Quantum Max Cut on a graph with 10 vertices and 12 edges

On 10 qubits, hᵢⱼ = (1 − SWAPᵢⱼ)/2 projects on a singlet. Bound the top eigenvalue λ of Σ hᵢⱼ over the 12 edges 1–2, 2–3, 2–7, 2–8, 2–10, 4–5, 5–6, 5–7, 5–9, 5–10, 7–8, 9–10.

Bounds are rounded outwards (lower ones down, upper ones up). Percentages come from the printed bounds, and the share of λ that the matching achieves is rounded down.

Any state's score bounds λ from below. A maximum cut, {1,3,4,6…10} | {2,5}, misses 7–8, 9–10, and scores 10/2 as a product state. Singlets on the matching 1–2, 5–6, 7–8, 9–10 leave 1/4 on the other edges, and score 4 + 8/4 = 6.

From above, a star of d edges has Σh ≤ (d+1)/2, so the positive parts of 2⟨h⟩ − 1 form a fractional matching. Its dual, yᵢ + yⱼ ≥ 1 with y = 1 on {2,5,7,9} (0 elsewhere), gives λ ≤ (12 + 4)/2 = 8.

Squares of Hermitian operators are nonnegative, and expand by h² = h and {hᵢⱼ, hᵢₖ} = (hᵢⱼ + hᵢₖ − hⱼₖ)/2. Images are under the 8 symmetries generated by (4 6), (1 3) and (1 4)(2 5)(3 6)(7 10)(8 9).
  (2 − (h₁,₂ + h₂,₃ + h₂,₁₀))² = 4 − 2(h₁,₂ + h₂,₃ + h₂,₁₀) − 0.5(h₁,₃ + h₁,₁₀ + h₃,₁₀), weight 3, 2 images
  (3 − 2(h₂,₇ + h₂,₈ + h₇,₈))² = 9 − 6(h₂,₇ + h₂,₈ + h₇,₈), weight 1, 2 images
The weighted sum is ≥ 0, with constant 2×3×4 + 2×9 = 42. Dropping non-edges, each coefficient of −h should reach 6:
  1–2, 2–3, 4–5, 5–6: 3×2 = 6
  2–7, 5–10: 6
  2–8, 5–9: 6
  2–10, 5–7: 3×2 = 6
  7–8, 9–10: 6
So λ ≤ 42/6 = 7.

Diagonalization certifies 6.7425 ≤ λ ≤ 6.7426. Measured from the lower end, the stars are 19% off and these squares 3.8%. At level k of a hierarchy, a semidefinite program finds the best sum of squares of degree-k polynomials in Paulis or swaps:
  Pauli level 1 (17 moments): λ ≤ 9.7501, 45% off
  swap level 1 (175 moments): λ ≤ 6.7866, 0.65% off
  Pauli level 2 (175 moments, 0.1 s): λ ≤ 6.7690, 0.39% off
  swap level 1 plus products of two edges (345 moments, 0.2 s): λ ≤ 6.7437, 0.018% off

Uncertified ⟨h⟩ at swap level 1 (in brackets, the top eigenstate), for one edge of each symmetry class: 0.69 (0.71) on 1–2, 0.29 (0.27) on 2–7, 0.31 (0.28) on 2–8, 0.54 (0.50) on 2–10, 0.87 (0.90) on 7–8.

Total spin 5 scores 0. For each lower total spin S, the top eigenvalue, and its bound from swap level 1 with ⟨hS²⟩ = S(S+1)⟨h⟩ imposed:
  S = 4, irrep [9,1], dimension 10 − 1 = 9: x/2 ≈ 3.268, where x³ − 11x² + 33x − 25 = 0; bound 3.269
  S = 3, irrep [8,2], dimension 45 − 10 = 35: 6.000; bound 6.018
  S = 2, irrep [7,3], dimension 120 − 45 = 75: 6.411; bound 6.537
  S = 1, irrep [6,4], dimension 210 − 120 = 90: 6.743; bound 6.785
  S = 0, irrep [5,5], dimension 252 − 210 = 42: 6.734; bound 6.753
Only S = 0 and 1 have bounds reaching λ.

By the printed squares alone, the matching achieves 6/7 ≥ 85.7% of λ.